A ground-state mean from energy bounds: the transverse-field Ising model on an infinite decorated chain of three sites per cell

Each site has a spin ½ with Pauli matrices X, Y, Z, and a string is a product of these. H is the sum of h over all shifts of the site numbers by multiples of 3. Its ground-state energy is e₀ for each copy of h. Enclose ⟨O⟩ in any ground state that those shifts leave unchanged, for
  (a) h = −3Z₁Z₃ − 2Z₂Z₃ − 3Z₂Z₄ − 3Z₂Z₆ − 3Z₃Z₅ − 4X₁ − 4X₂ − X₃
    O = X₁ + X₂ + X₃
  (b) h = −2Z₁Z₃ − Z₂Z₃ − 2Z₂Z₄ − Z₂Z₆ − 4Z₃Z₅ − 5X₁ − 2X₂ − 2X₃
    O = X₁ + X₂ + X₃
  (c) h = −3Z₁Z₃ − 2Z₂Z₃ − Z₂Z₄ − Z₂Z₆ − 3Z₃Z₅ − X₁ − 5X₂ − X₃
    O = X₂

Bounds are rounded outwards (lower ones down, upper ones up). Percentages come from the rounded numbers as printed.

(a) For an upper bound, take these blocks side by side (unnormalized, with Z = 1 on ↑), repeated every three sites:
  |↑↓⟩ + 3|↓↓⟩ on sites 1 and 3, with ⟨X₁⟩ = 3/5, ⟨Z₁⟩ = −4/5, ⟨X₃⟩ = 0, ⟨Z₃⟩ = −1, ⟨Z₁Z₃⟩ = 4/5
  |↑⟩ + 5|↓⟩ on site 2, with ⟨X₂⟩ = 5/13, ⟨Z₂⟩ = −12/13
A term's mean is the product of its parts' means in the blocks. This gives ⟨h⟩ = −3·(4/5) − 2·(−12/13)·(−1) − 3·(−12/13)·(−4/5) − 3·(−12/13)·(−1) − 3·(−1)·(−12/13) − 4·(3/5) − 4·(5/13) = −1036/65 ≤ −15.9384.

From here on, consider only states that H's shifts leave unchanged, so that a string and its shifts have the same mean. If K = h + λO has ⟨K⟩ ≥ L in every such state, then in a ground state λ⟨O⟩ is at least L minus the trial energy.

For λ = 1, K = −3Z₁Z₃ − 2Z₂Z₃ − 3Z₂Z₄ − 3Z₂Z₆ − 3Z₃Z₅ − 3X₁ − 3X₂. On any set of mutually anticommuting strings P, Σ⟨P⟩² ≤ 1, because the operator Σ⟨P⟩P has the mean Σ⟨P⟩² and squares to that same number. These inequalities can be added with weights. The weighted sets
  3 × {Z₁Z₃, X₁}
  2 × {Z₂Z₃, X₂}
  3 × {Z₂Z₄, X₄}
  3 × {Z₃Z₅, X₅}
  3 × {Z₂Z₆, X₂}
add up to 3⟨Z₁Z₃⟩² + 2⟨Z₂Z₃⟩² + 3⟨Z₂Z₄⟩² + 3⟨Z₂Z₆⟩² + 3⟨Z₃Z₅⟩² + 6⟨X₁⟩² + 8⟨X₂⟩² ≤ 14. By Cauchy–Schwarz, with each squared coupling divided by its coefficient in that sum,
  ⟨K⟩² ≤ 14·(9/3 + 4/2 + 9/3 + 9/3 + 9/3 + 9/6 + 9/8) = 931/4,
so ⟨O⟩ ≥ (−√(931/4) + 15.9384) ≥ 0.682.

For λ = −3, K = −3Z₁Z₃ − 2Z₂Z₃ − 3Z₂Z₄ − 3Z₂Z₆ − 3Z₃Z₅ − 7X₁ − 7X₂ − 4X₃. The weighted sets
  5 × {Z₁Z₃, X₁}
  3 × {Z₂Z₃, X₂}
  1 × {Z₂Z₄, X₂}
  4 × {Z₂Z₄, X₄}
  5 × {Z₃Z₅, X₃}
  5 × {Z₂Z₆, X₂}
add up to 5⟨Z₁Z₃⟩² + 3⟨Z₂Z₃⟩² + 5⟨Z₂Z₄⟩² + 5⟨Z₂Z₆⟩² + 5⟨Z₃Z₅⟩² + 9⟨X₁⟩² + 9⟨X₂⟩² + 5⟨X₃⟩² ≤ 23. By Cauchy–Schwarz,
  ⟨K⟩² ≤ 23·(9/5 + 4/3 + 9/5 + 9/5 + 9/5 + 49/9 + 49/9 + 16/5) = 23414/45,
so ⟨O⟩ ≤ (√(23414/45) − 15.9384)/3 ≤ 2.291.

Hence 0.682 ≤ ⟨O⟩ ≤ 2.291, which is 27% of [−3, 3]. Numerically (uncertified, on a ring of 12 sites) ⟨O⟩ ≈ 1.045.

(b) For an upper bound, take these blocks side by side, repeated every three sites:
  2|↑⟩ + |↓⟩ on site 1, with ⟨X₁⟩ = 4/5, ⟨Z₁⟩ = 3/5
  7|↑⟩ + |↓⟩ on site 2, with ⟨X₂⟩ = 7/25, ⟨Z₂⟩ = 24/25
  7|↑⟩ + |↓⟩ on site 3, with ⟨X₃⟩ = 7/25, ⟨Z₃⟩ = 24/25
This gives ⟨h⟩ = −2·(3/5)·(24/25) − (24/25)·(24/25) − 2·(24/25)·(3/5) − (24/25)·(24/25) − 4·(24/25)·(24/25) − 5·(4/5) − 2·(7/25) − 2·(7/25) = −12.9536.

For λ = 3/2, K = −2Z₁Z₃ − Z₂Z₃ − 2Z₂Z₄ − Z₂Z₆ − 4Z₃Z₅ − (7/2)X₁ − (1/2)X₂ − (1/2)X₃. The weighted sets
  5 × {Z₁Z₃, X₁}
  2 × {Z₂Z₃, X₂}
  5 × {Z₂Z₄, X₄}
  6 × {Z₃Z₅, X₃}
  2 × {Z₃Z₅, X₅}
  2 × {Z₂Z₆, X₂}
add up to 5⟨Z₁Z₃⟩² + 2⟨Z₂Z₃⟩² + 5⟨Z₂Z₄⟩² + 2⟨Z₂Z₆⟩² + 8⟨Z₃Z₅⟩² + 10⟨X₁⟩² + 6⟨X₂⟩² + 6⟨X₃⟩² ≤ 22. By Cauchy–Schwarz,
  ⟨K⟩² ≤ 22·(4/5 + 1/2 + 4/5 + 1/2 + 16/8 + (49/4)/10 + (1/4)/6 + (1/4)/6) = 7799/60,
so ⟨O⟩ ≥ (−√(7799/60) + 12.9536)/(3/2) ≥ 1.035.

For λ = −2, K = −2Z₁Z₃ − Z₂Z₃ − 2Z₂Z₄ − Z₂Z₆ − 4Z₃Z₅ − 7X₁ − 4X₂ − 4X₃. The weighted sets
  5 × {Z₁Z₃, X₁}
  2 × {Z₂Z₃, X₂}
  5 × {Z₂Z₄, X₄}
  6 × {Z₃Z₅, X₃}
  2 × {Z₃Z₅, X₅}
  2 × {Z₂Z₆, X₂}
add up to 5⟨Z₁Z₃⟩² + 2⟨Z₂Z₃⟩² + 5⟨Z₂Z₄⟩² + 2⟨Z₂Z₆⟩² + 8⟨Z₃Z₅⟩² + 10⟨X₁⟩² + 6⟨X₂⟩² + 6⟨X₃⟩² ≤ 22. By Cauchy–Schwarz,
  ⟨K⟩² ≤ 22·(4/5 + 1/2 + 4/5 + 1/2 + 16/8 + 49/10 + 16/6 + 16/6) = 979/3,
so ⟨O⟩ ≤ (√(979/3) − 12.9536)/2 ≤ 2.556.

Hence 1.035 ≤ ⟨O⟩ ≤ 2.556, which is 25% of [−3, 3]. Numerically ⟨O⟩ ≈ 1.391.

(c) For an upper bound, take these blocks side by side, repeated every three sites:
  |↑↓⟩ + 7|↓↓⟩ on sites 1 and 3, with ⟨X₁⟩ = 7/25, ⟨Z₁⟩ = −24/25, ⟨X₃⟩ = 0, ⟨Z₃⟩ = −1, ⟨Z₁Z₃⟩ = 24/25
  |↑⟩ + 3|↓⟩ on site 2, with ⟨X₂⟩ = 3/5, ⟨Z₂⟩ = −4/5
This gives ⟨h⟩ = −3·(24/25) − 2·(−4/5)·(−1) − (−4/5)·(−24/25) − (−4/5)·(−1) − 3·(−1)·(−4/5) − 7/25 − 5·(3/5) = −11.728.

For λ = 4, K = −3Z₁Z₃ − 2Z₂Z₃ − Z₂Z₄ − Z₂Z₆ − 3Z₃Z₅ − X₁ − X₂ − X₃. The weighted sets
  3 × {Z₁Z₃, X₁}
  2 × {Z₂Z₃, X₂}
  1 × {Z₂Z₄, X₂}
  3 × {Z₃Z₅, X₃}
  1 × {Z₂Z₆, X₂}
add up to 3⟨Z₁Z₃⟩² + 2⟨Z₂Z₃⟩² + ⟨Z₂Z₄⟩² + ⟨Z₂Z₆⟩² + 3⟨Z₃Z₅⟩² + 3⟨X₁⟩² + 4⟨X₂⟩² + 3⟨X₃⟩² ≤ 10. By Cauchy–Schwarz,
  ⟨K⟩² ≤ 10·(9/3 + 4/2 + 1 + 1 + 9/3 + 1/3 + 1/4 + 1/3) = 655/6,
so ⟨O⟩ ≥ (−√(655/6) + 11.728)/4 ≥ 0.319.

For λ = −4, K = −3Z₁Z₃ − 2Z₂Z₃ − Z₂Z₄ − Z₂Z₆ − 3Z₃Z₅ − X₁ − 9X₂ − X₃. The weighted sets
  1 × {Z₁Z₃, X₁}
  1 × {Z₁Z₃, X₃}
  2 × {Z₂Z₃, X₂}
  1 × {Z₂Z₄, X₂}
  3 × {Z₃Z₅, X₅}
  1 × {Z₂Z₆, X₂}
add up to 2⟨Z₁Z₃⟩² + 2⟨Z₂Z₃⟩² + ⟨Z₂Z₄⟩² + ⟨Z₂Z₆⟩² + 3⟨Z₃Z₅⟩² + ⟨X₁⟩² + 7⟨X₂⟩² + ⟨X₃⟩² ≤ 9. By Cauchy–Schwarz,
  ⟨K⟩² ≤ 9·(9/2 + 4/2 + 1 + 1 + 9/3 + 1 + 81/7 + 1) = 3159/14,
so ⟨O⟩ ≤ (√(3159/14) − 11.728)/4 ≤ 0.824.

Hence 0.319 ≤ ⟨O⟩ ≤ 0.824, which is 25% of [−1, 1]. Numerically ⟨O⟩ ≈ 0.587.